Does a sum of classical squares stay positive?

(a) On the line, with [x, p] = i, let H be the Weyl-ordered operator with the symbol h = (3x² + p² − 1)² + (1/4)(p² − 1)². Prove or refute the claim H ≥ 0, and enclose E₀, the infimum of ⟨H⟩.
(b) As in (a), with h = (3x² + p² − 1)² + 4(p² − 1)².

Bounds are rounded outwards (lower ones down, upper ones up). Gaps and percentages come from the rounded numbers as printed.

(a) Expanded, h = 9x⁴ + 6x²p² + 5p⁴/4 − 6x² − 5p²/2 + 5/4. Weyl ordering turns x²p² into px²p − 1/2. So H = (5/4)p⁴ + 6px²p − (5/2)p² + 9x⁴ − 6x² − 7/4.

H is real, so take ψ real. Products are reduced by parts: ∫fψψ′ = −½∫f′ψ², ∫fψ′ψ″ = −½∫f′ψ′² and ∫fψψ″ = ∫(½f″ψ² − fψ′²).

The squares
  (5/4)‖ψ″ − (12/5)x²ψ + (8/5)ψ‖² = ⟨(5/4)p⁴ + 6px²p − 4p² + (36/5)x⁴ − (48/5)x² − 14/5⟩
  (9/5)‖x²ψ − (11/54)ψ‖² = ⟨(9/5)x⁴ − (11/15)x² + 121/1620⟩
  (3/2)‖ψ′ + (5/3)xψ‖² = ⟨(3/2)p² + (25/6)x² − 5/2⟩
  (1/6)‖xψ‖² = ⟨(1/6)x²⟩
add up to ⟨H − 563/162⟩, so E₀ ≥ 563/162 > 3.4753.

Mixing xψ′ into the squares does better:
  (5/4)‖ψ″ + (8/3)x²ψ + (238/75)xψ′ + (122/75)ψ‖² = ⟨(5/4)p⁴ + (6661/1125)px²p − (241/30)p² + (80/9)x⁴ − (188/9)x² + 3962/1125⟩
  (1/9)‖x²ψ + (4/5)xψ′ − (1/5)ψ‖² = ⟨(16/225)px²p + (1/9)x⁴ − (14/45)x² + 1/45⟩
  (1/125)‖xψ′ − (1/6)ψ‖² = ⟨(1/125)px²p + 7/4500⟩
  (83/15)‖ψ′ + (275/166)xψ‖² = ⟨(83/15)p² + (15125/996)x² − 55/6⟩
  (71/4980)‖xψ‖² = ⟨(71/4980)x²⟩
These add up to ⟨H − 871/225⟩, so E₀ ≥ 871/225 > 3.8711.

The state e^(−5x²/6) has ⟨p⁴⟩ = 25/12, ⟨px²p⟩ = 3/4, ⟨p²⟩ = 5/6, ⟨x⁴⟩ = 27/100 and ⟨x²⟩ = 3/10, so E₀ ≤ 125/48 + 9/2 − 25/12 + 243/100 − 9/5 − 7/4 = 4681/1200 < 3.9009.

So 3.8711 ≤ E₀ ≤ 3.9009, a gap of 0.76% of |E₀|. Numerically (uncertified) E₀ ≈ 3.89741. On the same scale the lower bounds 3.4753 and 3.8711 miss it by 11% and 0.68%, and the upper by 0.090%. The claim holds here. It can fail: the symbol x²p² gives px²p − 1/2, whose infimum is −1/4.

(b) Expanded, h = 9x⁴ + 6x²p² + 5p⁴ − 6x² − 10p² + 5. So H = 5p⁴ + 6px²p − 10p² + 9x⁴ − 6x² + 2.

The squares
  5‖ψ″ − (3/5)x²ψ + (11/10)ψ‖² = ⟨5p⁴ + 6px²p − 11p² + (9/5)x⁴ − (33/5)x² + 1/20⟩
  (36/5)‖x²ψ − (17/72)ψ‖² = ⟨(36/5)x⁴ − (17/5)x² + 289/720⟩
  ‖ψ′ + 2xψ‖² = ⟨p² + 4x² − 2⟩
add up to ⟨H − 511/144⟩, so E₀ ≥ 511/144 > 3.548.

Mixing xψ′ into the squares does better:
  5‖ψ″ + (107/80)x²ψ + (157/80)xψ′ + (9/8)ψ‖² = ⟨5p⁴ + (7529/1280)px²p − (337/16)p² + (11449/1280)x⁴ − (31137/1280)x² + 1109/128⟩
  (71/1280)‖x²ψ + (81/71)xψ′ − (30/71)ψ‖² = ⟨(6561/90880)px²p + (71/1280)x⁴ − (303/1280)x² + 333/9088⟩
  (13/284)‖xψ′ − (7/26)ψ‖² = ⟨(13/284)px²p + 231/14768⟩
  (177/16)‖ψ′ + (229/177)xψ‖² = ⟨(177/16)p² + (52441/2832)x² − 229/16⟩
  (8/177)‖xψ‖² = ⟨(8/177)x²⟩
These add up to ⟨H − 395/52⟩, so E₀ ≥ 395/52 > 7.596.

The state e^(−2x²/3) has ⟨p⁴⟩ = 4/3, ⟨px²p⟩ = 3/4, ⟨p²⟩ = 2/3, ⟨x⁴⟩ = 27/64 and ⟨x²⟩ = 3/8, so E₀ ≤ 20/3 + 9/2 − 20/3 + 243/64 − 9/4 + 2 = 515/64 < 8.047.

The state (1 − 3x²/20)e^(−9x²/20) has ⟨p⁴⟩ = 3807/3280, ⟨px²p⟩ = 131/164, ⟨p²⟩ = 105/164, ⟨x⁴⟩ = 1475/3321 and ⟨x²⟩ = 145/369, so E₀ ≤ 3807/656 + 393/82 − 525/82 + 1475/369 − 290/123 + 2 = 46247/5904 < 7.834.

So 7.596 ≤ E₀ ≤ 7.834, a gap of 3.1% of |E₀|. Numerically (uncertified) E₀ ≈ 7.7934. On the same scale the lower bounds 3.548 and 7.596 miss it by 54% and 2.5%, and the upper bounds 8.047 and 7.834 by 3.3% and 0.52%. The claim holds here.